Is another electron bound? 7 electrons in 5 orbitals of the radical [NH]C=O with its C–O bond stretched to 1.95 Å

The radical CH₂NO (SMILES [NH]C=O), with its C–O bond stretched from 1.21 to 1.95 Å. It lies in the xy plane. We keep 7 electrons in 5 atom-centred combinations of ROHF/cc-pVDZ orbitals of the doublet, and freeze the other 16. They are 1 = sp(C→O), 2 = p(O→C), 3 = p(O), 4 = pz(O), 5 = sp(N).
H = Σ h_pq E_pq + ½ Σ (pq|rs) (E_pq E_rs − δ_qr E_ps), where E_pq = a†_p↑ a_q↑ + a†_p↓ a_q↓. It is defined by these rounded integrals, in millihartree, with h_pq = h_qp and (pq|rs) = (qp|rs) = (rs|pq). Any others are small, and are set to zero.
h11 = −2688, h22 = −3591, h33 = −3483, h44 = −3472, h55 = −1899, h12 = −88, h13 = 11, h15 = −68, h23 = 7, h25 = 17, h35 = 12
(11|11) = 714, (11|22) = 358, (11|33) = 322, (11|44) = 324, (11|55) = 318, (22|22) = 817, (22|33) = 715, (22|44) = 710, (22|55) = 189, (33|33) = 773, (33|44) = 692, (33|55) = 181, (44|44) = 762, (44|55) = 181, (55|55) = 601
(12|12) = 8, (13|13) = 2, (14|14) = 3, (15|15) = 7, (23|23) = 41, (24|24) = 41, (34|34) = 38
(11|12) = 4, (11|15) = −10, (11|25) = 6, (11|35) = −2, (22|12) = −26, (22|13) = −3, (22|15) = −5, (22|23) = −2, (22|25) = −5, (33|12) = −23, (33|13) = −4, (33|15) = −4, (33|23) = −2, (33|25) = −5, (44|12) = −23, (44|13) = −3, (44|15) = −4, (44|25) = −5, (55|13) = 3, (55|15) = −7
(13|15) = −2

In these orbitals, do 8 electrons lie lower than 7? Prove the answer, and then bound the difference from both sides. Only the spins and symmetries named below are compared. The answer is for this Hamiltonian, not the real molecule. The exact low levels and their states were computed first, by diagonalization. No proof relies on them, but they were used to pose the problem, and help to choose the symmetry, where to start, which bounds to try or keep and when to stop. A ket such as |2uu2d⟩ is the normalized, spin-adapted configuration with those occupations n1, n2, …, where u and d are single electrons that raise and lower the running spin by ½ (Condon–Shortley phases, creators in orbital order). Numbers are shown rounded, so 0.00 need not be exactly zero, and bounds are rounded outwards. Any number whose inputs aren't all shown comes from unrounded values, and a list of the lowest or largest may stop within a tie.

Setting up
Every term of H conserves the parity of n4. E₁ ≤ E₂ ≤ … are the levels of H on the 24 doublet configurations of 7 electrons with n4 even.
Measure energies from ⟨2uu2d|H|2uu2d⟩ = −12417. The mean field of |2uu2d⟩, F_pq = h_pq + Σ_r n_r [(pq|rr) − ½(pr|rq)], has F11 = −339.5, F22 = −212, F33 = −233, F44 = −521.5, F55 = −237.5, F12 = −166, F15 = −98.5, F25 = 11.5 and F35 = 10, with the rest at most 5 in size.
The lowest diagonal energies:
  |2uu2d⟩ at 0
  ⟨2ud2u|H|2ud2u⟩ = 2(23|23) = 2·41 = 82
  ⟨2022u|H|2022u⟩ = F33 − F22 + ½(22|22) + ½(33|33) − (22|33) + (23|23) = −233 + 212 + ½·817 + ½·773 − 715 + 41 = 100 (p(O→C) → p(O))
  |udu22⟩ at 120.5
E⁻₁ ≤ E⁻₂ ≤ … are the levels of H on the 15 singlet configurations of 8 electrons.
The lowest diagonal energies:
  |ud222⟩ at 134, |u2d22⟩ at 143, |2ud22⟩ at 145, |2u2d2⟩ at 147, |u22d2⟩ at 153

Second-order estimates
A configuration with coupling r that lies Δ higher should lower a state by the gain √(Δ²/4 + r²) − Δ/2 ≈ r²/Δ. Summed gains steer the work but prove nothing:
  E₁ from |2uu2d⟩: 0 − 103 for |u2u2d⟩ (r = 179, Δ = 208.5) − 47 for |udu22⟩ (r = −88.3, Δ = 120.5) − 16 for |uud22⟩ (r = −51, Δ = 147.5) − 1.4 for the rest = −167
  E⁻₁ from |ud222⟩: 134 − 239 for |20222⟩ (r = −249, Δ = 21) − 97 for |02222⟩ (r = −291, Δ = 778) − 88 for |2u22d⟩ (r = 106, Δ = 40) − 2.2 for the rest = −292

So try to prove E₁ − E⁻₁ > 0, which takes a lower bound on E₁ and an upper bound on E⁻₁.

A trial state for E⁻₁
Let ψ be the normalized lowest state in a trial space of selected configurations, with the mean μ (an upper bound), the residual r = (H − μ)ψ and the variance σ² = |r|². Select |ud222⟩. Then μ = 134.0 and σ² = 158000. Each addition cancels its share of σ², but brings new residuals.
Candidates to add:
  |2u22d⟩: r = 106, Δ = 40, gain 88, share 7%
  |20222⟩ (p(O→C) → sp(C→O)): r = −249, Δ = 21, gain 239, share 39%
  |02222⟩ (sp(C→O) → p(O→C)): r = −291, Δ = 778, gain 97, share 54%
This step's goal is to bring the upper bound on E⁻₁ below −248.1. Steps of up to three configurations were tried, but the best of each size falls short of that. Add them all. Then μ = −170.4 and σ² = 7220.
Candidates to add:
  |22202⟩ (pz(O)² → sp(C→O) p(O→C)): r = 0.58·41 + 0.20·3 = 24, Δ = 386, gain 1.5, share 8%
  |22022⟩ (p(O)² → sp(C→O) p(O→C)): r = 0.58·41 + 0.20·2 = 24, Δ = 383, gain 1.5, share 8%
  |u222d⟩ (sp(N) → p(O→C)): r = −0.25·202 − 0.20·143 + 0.75·2 = −78, Δ = 910, gain 6.6, share 84%
Add |u222d⟩, the best one of these for μ. Then μ = −177.9 and σ² = 1335. Instead, |22202⟩ gives μ = −172.0, σ² = 6440; |22022⟩ gives μ = −171.9, σ² = 6440. Onsager's argument and a polynomial in the occupations were tried for a direct bound on E₁, without success.

A lower bound on E₂
A short sum of squares and the bootstrap with a penalty were tried first, without success. Bounds on E₂, E₃, E₄ and E₅ were sought with four model spaces from a greedy search, and the one below was picked for a wide gap, favouring fewer states to follow. Gershgorin's theorem, with positive weights w, comes from a square (w_g c_f ± w_f c_g)² in the amplitudes of each two coupled configurations. Outside a chosen model space, it puts H above the diagonal matrix G_f = H_ff − R_f/w_f, with R_f = Σ |H_fg| w_g over the others outside. If the model space has m configurations, then by min-max level m + 1 is at least the lowest row G_f.
Take |2uu2d⟩ as the model space. Equal weights give:
  |2ud2u⟩: 82 − (179 to |u2d2u⟩ + 88 to |uud22⟩ + 51 to |udu22⟩ + 47 to 8 others) = −283
  |2022u⟩: 100 − (249 to |ud22u⟩ + 101 to |u0222⟩ + 41 to |2220u⟩ + 75 to 5 others) = −366
  |udu22⟩: 120.5 − (259 to |02u22⟩ + 216.4 to |20u22⟩ + 51 to |2ud2u⟩ + 66 to 9 others) = −472
  |ud22u⟩: 204.5 − (291.3 to |0222u⟩ + 249 to |2022u⟩ + 70 to |2u220⟩ + 94 to 8 others) = −500
The other 19 rows are at least −173. So E₂ ≥ −500. No weights can lift every row above a configuration's second-order energy, the lowest root of t = H_ff − Σ H_fg²/(H_gg − t), since each neighbour g needs w_g ≥ |H_fg| w_f/(H_gg − t). The lowest root, for |ud22u⟩, is t = 204.5 − 249²/(100 − t) − 291²/(1108 − t) − 70²/(531 − t) − … = −138. The true limit for weights is −182 (computed), the lowest level outside the model space if every coupling is made negative. To reach a target t, start at w = 1 and keep raising each weight to the first whole number above R_f/(H_ff − t).
Take the target t = −190, which bisection finds to be the highest multiple of 5 that weights of up to 40 reach. Four rows fall short, the worst needing 466/290 = 1.6 for |2022u⟩, 592/310.5 = 1.9 for |udu22⟩ and 704/394.5 = 1.8 for |ud22u⟩. The weights settle at 36 for |2022u⟩; 32 for |ud22u⟩; 16 for |udu22⟩; 15 for |u0222⟩; 12 for |2ud2u⟩; 2 to 8 for 17 more; 1 elsewhere. For example:
  |2022u⟩: 100 − (249·32 to |ud22u⟩ + 101·15 to |u0222⟩ + 919 to 6 others)/36 = −189
  |ud22u⟩: 204.5 − (249·36 to |2022u⟩ + 291·8 to |0222u⟩ + 1256 to 9 others)/32 = −188
So E₂ ≥ −190.

A trial state for E₁
Select |2uu2d⟩. Then μ = 0.0 and σ² = 43200. If the first level is E and the second is at least β > μ, then ⟨(H − E)(H − β)⟩ ≥ 0 gives Temple's bound E ≥ μ − σ²/(β − μ), whose last term is the loss. With β = −190, which isn't above μ, there's no bound yet.
Candidates to add:
  |u2u2d⟩ (sp(C→O) → p(O→C)): r = 179, Δ = 208.5, gain 103, share 74%
  |uud22⟩: r = −51, Δ = 147.5, gain 16, share 6%
  |udu22⟩ (sp(C→O) → sp(N)): r = −88.3, Δ = 120.5, gain 47, share 18%
This step's goal is to get any lower bound on E₁. Steps of up to three configurations were tried, but the best of each size falls short of that, so settle for a smaller one. Add |u2u2d⟩ and |udu22⟩, the best two of these for μ. Then μ = −127.7 and σ² = 31300.

Improving the trial state for E⁻₁
Candidates to add:
  |22220⟩ (sp(N)² → sp(C→O) p(O→C)): r = −14.4, Δ = 1411, gain 0.15, share 15.5%
  |22202⟩: r = 23.55, Δ = 394, gain 1.4, share 41.5%
  |22022⟩: r = 23.3, Δ = 391, gain 1.4, share 41%
This step's goal is to bring the upper bound on E⁻₁ below −180.9. Steps of up to three configurations were tried, but the best of each size falls short of that, so settle for a smaller one. Add |22202⟩ and |22022⟩, the best two of these for μ. Then μ = −180.499 and σ² = 227.

Improving the trial state for E₁
The largest |r| are 132 on |02u22⟩, 80 on |20u22⟩ and 64 on |22u20⟩. This step's goal is to get any lower bound on E₁. Of the cuts on |r| that were tried (100 and 50), take the highest that meets the goal. Add all above 50, which takes the trial space from three to seven configurations. Then μ = −194.8 and σ² = 971. With β = −190, E₁ ≥ −194.81 − 971/4.81 = −397.

To second order, E₁ ≈ −197 and E⁻₁ ≈ −181. So try instead to prove E₁ − E⁻₁ < 0, which takes an upper bound on E₁ and a lower bound on E⁻₁.

A lower bound on E⁻₁
Onsager's argument was tried first, without success.
Take an empty model space. Equal weights give:
  |ud222⟩: 134 − (291.3 to |02222⟩ + 248.9 to |20222⟩ + 106 to |2u22d⟩ + 9 to 3 others) = −521.2
  |u2d22⟩: 143 − (179 to |2ud22⟩ + 107 to |22u2d⟩ + 14 to |u222d⟩ + 11 to 3 others) = −168
  |20222⟩: 155 − (249 to |ud222⟩ + 41 to |22202⟩ + 41 to |22022⟩ + 28 to 3 others) = −204
The other 12 rows are at least −166. So E⁻₁ ≥ −522. The lowest root, for |ud222⟩, is t = 134 − 249²/(155 − t) − 291²/(912 − t) − 106²/(174 − t) − … = −169.
Try the target t = −194. Two rows fall short, needing 655/328 = 2.0 for |ud222⟩ and 359/349 = 1.0 for |20222⟩. The weights settle at 26 for |ud222⟩; 20 for |20222⟩; 11 for |2u22d⟩; 8 for |02222⟩; 4 for |u222d⟩; 3 for |u2d22⟩, |2ud22⟩, |22022⟩ and |22202⟩; 2 for |22u2d⟩; 1 elsewhere. For example:
  |ud222⟩: 134 − (249·20 to |20222⟩ + 291·8 to |02222⟩ + 1195 to 4 others)/26 = −193
  |20222⟩: 155 − (249·26 to |ud222⟩ + 13·11 to |2u22d⟩ + 331 to 4 others)/20 = −192
So E⁻₁ ≥ −194.

Hence E₁ − E⁻₁ ≤ −194.8 + 194 = −0.8, which is below 0. The singlet of 8 electrons is unbound with respect to the doublet of 7. From here, aim for a window of at most 0.5 on E₁ − E⁻₁.

Now E₁ − E⁻₁ lies in [−216.6, −0.8], whose width has 202.2 from E₁ and 13.6 from E⁻₁.

Improving the trial state for E₁
The largest |r| are 21 on |u2d2u⟩, 16 on |2ud2u⟩ and 8.0 on |22u02⟩. This step's goal is to bring the window on E₁ below 0.23. Of the cuts on |r| that were tried (20, 10, 5, 3 and 2), take the highest that meets the goal. Add all above 2, and then any whose new residuals are above it, which takes the trial space from seven to 22 configurations. Then μ = −201.127 and σ² = 1.03. So E₁ ≥ −201.12697 − 1.03/11.1 = −201.220.

Now E₁ − E⁻₁ lies in [−20.82, −7.126], whose width has 0.094 from E₁ and 13.6 from E⁻₁.

A lower bound on E⁻₂
Onsager's argument was tried first, without success. Bounds on E⁻₂, E⁻₃, E⁻₄ and E⁻₅ were sought with four model spaces from a greedy search, and the one below was picked for a wide gap, favouring fewer states to follow.
Take |ud222⟩ as the model space. Equal weights give:
  |u2d22⟩: 143 − (179 to |2ud22⟩ + 107 to |22u2d⟩ + 14 to |u222d⟩ + 8.5 to 2 others) = −165.5
  |2ud22⟩: 145 − (179 to |u2d22⟩ + 10 to |2u22d⟩ + 9 to |22u2d⟩ + 14 to 2 others) = −67
  |u22d2⟩: 153 − (179 to |2u2d2⟩ + 107 to |222ud⟩ + 4 to |22ud2⟩) = −137
The other 11 rows are at least −60. So E⁻₂ ≥ −166. The lowest root, for |u2d22⟩, is t = 143 − 179²/(145 − t) − 107²/(217 − t) − 14²/(740 − t) − … = −57. The true limit for weights is −62 (computed).
Take the target t = −70, which bisection finds to be the highest multiple of 10 that weights of up to 20 reach. Two rows fall short, needing 308/213 = 1.4 for |u2d22⟩ and 290/223 = 1.3 for |u22d2⟩. The weights settle at 9 for |u2d22⟩; 8 for |2ud22⟩; 7 for |u22d2⟩; 6 for |2u2d2⟩; 4 for |22u2d⟩; 3 for |2u22d⟩ and |222ud⟩; 2 for |u222d⟩; 1 elsewhere. For example:
  |u2d22⟩: 143 − (179·8 to |2ud22⟩ + 107·4 to |22u2d⟩ + 36 to 3 others)/9 = −68
  |2ud22⟩: 145 − (179·9 to |u2d22⟩ + 9·4 to |22u2d⟩ + 44 to 3 others)/8 = −66
So E⁻₂ ≥ −70. With β = −70, E⁻₁ ≥ −180.499 − 227/110.5 = −182.56.

Now E₁ − E⁻₁ lies in [−20.73, −18.566], whose width has 0.094 from E₁ and 2.07 from E⁻₁.

Improving the trial state for E⁻₁
The largest |r| are 14 on |22220⟩, 3.6 on |u2d22⟩ and 3.6 on |2ud22⟩. A cut on |r| at 3 was tried but passed over, for making a trial state all but exact. Add all above 10, which takes the trial space from seven to eight configurations. Then μ = −180.643 and σ² = 27.4. So E⁻₁ ≥ −180.6429 − 27.4/110.6 = −180.891.

Result
E₁ lies in [−201.22, −201.126] and E⁻₁ lies in [−180.891, −180.642]. So the binding energy, E₁ − E⁻₁, is between −201.22 + 180.642 = −20.578 and −201.126 + 180.891 = −20.235, or in [−0.560, −0.550] eV. Diagonalization gives E₁ − E⁻₁ = −20.260 (computed). The diagonal energies of |2uu2d⟩ and |ud222⟩ alone give −134, which is too low by at least 113.

A second case: 3 electrons in 3 orbitals of the radical [NH]C=O with its C–O bond stretched to 2.30 Å

The radical CH₂NO (SMILES [NH]C=O), with its C–O bond stretched from 1.21 to 2.30 Å. It lies in the xy plane. Bond lengths in Å: N–C 1.27. We keep 3 electrons in 3 localized ROHF/cc-pVDZ orbitals of the doublet, and freeze the other 20. Filled in the mean field: 1 = πz(N–C). Half filled: 2 = π*(N–C). Empty: 3 = πz*(N–C).
Now H has these integrals:
h11 = −1358, h22 = −1172, h33 = −1051, h13 = −10
(11|11) = 513, (11|22) = 374, (11|33) = 500, (22|22) = 455, (22|33) = 421, (33|33) = 537
(12|12) = 13, (13|13) = 149, (23|23) = 28
(11|13) = 55, (22|13) = −49, (33|13) = −1
(12|23) = −10

In these orbitals, do 4 electrons lie lower than 3? Prove the answer, and then bound the difference from both sides. Only the spins and symmetries named below are compared. Again the exact levels and states were used to pose the problem, and help to choose the symmetry, where to start, which bounds to try or keep and when to stop.

Setting up
Every term of H conserves the parity of n2. E₁ ≤ E₂ ≤ … are the levels of H on the 4 doublet configurations of 3 electrons with n2 odd.
Measure energies from ⟨2u0|H|2u0⟩ = 2h11 + h22 + (11|11) + 2(11|22) − (12|12) = −2·1358 − 1172 + 513 + 2·374 − 13 = −2640. The mean field of |2u0⟩ has F11 = −477.5, F22 = −209.5 and F33 = 207, with the rest at most 1 in size.
The diagonal energies:
  |2u0⟩ at 0
  ⟨udu|H|udu⟩ = F33 − F11 − (11|33) + 1.5(12|12) + ½(13|13) = 207 + 477.5 − 500 + 1.5·13 + ½·149 = 278.5 (πz → πz*)
  ⟨uud|H|uud⟩ = F33 − F11 − (11|33) − ½(12|12) + 1.5(13|13) + (23|23) = 207 + 477.5 − 500 − ½·13 + 1.5·149 + 28 = 429.5
  |0u2⟩ at 717
E⁻₁ ≤ E⁻₂ ≤ … are the levels of H on the 6 singlet configurations of 4 electrons.
The lowest diagonal energies:
  ⟨220|H|220⟩ = F22 + ½(22|22) = −209.5 + ½·455 = 18 (π* added)
  ⟨2ud|H|2ud⟩ = F33 + 1.5(23|23) = 207 + 1.5·28 = 249 (πz* added)
  |u2d⟩ at 540

Second-order estimates
  E₁ from |2u0⟩: 0 − 29.7 for |0u2⟩ (r = 149, Δ = 717) − 0.46 for |udu⟩ (r = −11.3, Δ = 278.5) − 0.056 for |uud⟩ (r = 4.9, Δ = 429.5) = −30
  E⁻₁ from |220⟩: 18 − 27 for |022⟩ (r = 149, Δ = 796) − 7.0 for |u2d⟩ (r = −61, Δ = 522) − 1.4 for |202⟩ (r = 28, Δ = 556) = −17

So try to prove E₁ − E⁻₁ < 0, which takes an upper bound on E₁ and a lower bound on E⁻₁.

A trial state for E₁
Select |2u0⟩. Then μ = 0.0 and σ² = 22350.
Candidates to add:
  |0u2⟩ (πz² → πz*²): r = 149, Δ = 717, gain 30, share 99.3%
Add it. Then μ = −29.7 and σ² = 483.

A lower bound on E⁻₁
Onsager's argument was tried first, without success.
Take an empty model space. Equal weights give:
  |220⟩: 18 − (149 to |022⟩ + 61 to |u2d⟩ + 28 to |202⟩) = −220
  |2ud⟩: 249 − (15 to |ud2⟩) = 234
The other four rows are at least 325. So E⁻₁ ≥ −220. The lowest root, for |220⟩, is t = 18 − 149²/(814 − t) − 61²/(540 − t) − 28²/(574 − t) = −17.
Try the target t = −29. One row falls short, needing 238/47 = 5.1 for |220⟩. The weights settle at 14 for |220⟩; 3 for |u2d⟩ and |022⟩; 1 elsewhere. For example:
  |220⟩: 18 − (149·3 to |022⟩ + 61·3 to |u2d⟩ + 28 to |202⟩)/14 = −29
  |u2d⟩: 540 − (61·14 to |220⟩ + 140·3 to |022⟩ + 14 to |202⟩)/3 = 111
So E⁻₁ ≥ −29.

Hence E₁ − E⁻₁ ≤ −29.7 + 29 = −0.7, which is below 0. The singlet of 4 electrons is unbound with respect to the doublet of 3.

A lower bound on E₂
Bounds on E₂, E₃ and E₄ were sought with 168 choices of the squares to drop, and the one below was picked for a wide gap, favouring fewer states to follow. For any occupations ν, put ρ_pp = n_p − ν_p and, for p < q, ρ_pq = E_pq + E_qp. With a and b running over these pairs, H = c + Σ u_a ρ_a + W, where W = ½ Σ (a|b) ρ_a ρ_b and u_pq = h_pq + Σ_r [ν_r (pq|rr) − ½(pr|rq)]. Any part of W with a positive definite matrix is a sum of squares and can be dropped, as in Onsager's argument.
Take ν from |2u0⟩, so that u_pq = F_pq + ½ Σ_r (ν_r − 1)(pr|rq):
  u11 = −477.5 + ½(513 − 149) = −295.5
  u22 = −209.5 + ½(13 − 28) = −217
  u33 = 207 + ½(149 − 537) = 13
  u13 = 1 + ½(55 + 1) = 29
There W has the mean ½ Σ (pq|pq)⟨ρ_pq²⟩ = ½·13 + 149 + ½·28 = 169.5, so c = −169.5. The matrix (a|b) is positive definite, by an exact check, so W ≥ 0. That leaves the one-electron operator 638.5 + Σ u_pq E_pq. Rotating the orbitals within each symmetry to diagonalize u turns its diagonal into −298.2, −217.0 and 15.7. The lowest fillings in this sector:
  210, one doublet: 638.5 − 2·298.2 − 217.0 = −174.9
  111, two doublets: −174.9 + 298.2 + 15.7 = 139.0
  012, one doublet: −174.9 + 2·298.2 + 2·15.7 = 452.9
So E₁ ≥ −175 and E₂ ≥ 139. With β = 139, E₁ ≥ −29.73 − 483/168.7 = −32.60.

A trial state for E⁻₁
Select |220⟩. Then μ = 18.0 and σ² = 26700. From here, aim for a window of at most 2 on E₁ − E⁻₁.
Candidates to add:
  |202⟩: r = 28, Δ = 556, gain 1.4, share 3%
  |u2d⟩ (πz → πz*): r = −61, Δ = 522, gain 7.0, share 14%
  |022⟩ (πz² → πz*²): r = 149, Δ = 796, gain 27, share 83%
Add |u2d⟩ and |022⟩, the best two of these for μ. Then μ = −11.29 and σ² = 693.

A lower bound on E⁻₂
Bounds on E⁻₂, E⁻₃, E⁻₄ and E⁻₅ were sought with 168 choices of the squares to drop, and the one below was picked for a wide gap, favouring fewer states to follow.
Take ν from |220⟩:
  u11 = 78.5, u22 = 238, u33 = 434, u13 = −20
There W has the mean ½ Σ (pq|pq)⟨ρ_pq²⟩ = 149 + 28 = 177, so c = −159.
To keep more, split the orbitals into pieces, and keep back from W some squares within single pieces. Borrow ½ε ρ_pq² for each pair across pieces, with ε the least whole number that makes the rest positive definite given Σ ρ_pp = 0. For such a pair u ρ_pq − ½ε ρ_pq² ≥ −(|u| + ε) m, where m can be n_p + n_q, 2 or 4 − n_p − n_q, and we take these for ν_p + ν_q below, at and above 2. What remains is a sum of independent pieces, whose levels add.
The pieces are (1,3) and orbital 2.
Keeping 30(ρ13 − 0.2(ρ33 − ρ11))² + 50(ρ11 + ρ33)², an exact check allows ε = 0. The pairs across pieces take c to −159 and the u_pp to 78.5, 238 and 434. Each piece's levels, for 0, 1, 2, … electrons:
  (1,3): 48; −3, 373; singlets 52, 463, 816 and triplet 360; 510, 886; 1073
  orbital 2: −476; −238; 0
The lowest sums that can be a singlet:
  nothing excited: −159 + 51.5 + 0 = −107.5
  three electrons in (1,3) and one electron in orbital 2: −159 + 509.97 − 238 = 112.97
  the second singlet of (1,3): −159 + 463.4 + 0 = 304.4
So E⁻₁ ≥ −108 and E⁻₂ ≥ 112. With β = 112, E⁻₁ ≥ −11.29 − 693/123 = −17.0. Stop short of the aim, a window of at most 2 on E₁ − E⁻₁, as at most two more configurations could mix in for E⁻₁.

Result
E₁ lies in [−32.6, −29.73] and E⁻₁ lies in [−17, −11.2]. So the binding energy, E₁ − E⁻₁, is between −32.6 + 11.2 = −21.4 and −29.73 + 17 = −12.73, or in [−0.59, −0.34] eV. Diagonalization gives E₁ − E⁻₁ = −18.7 (computed).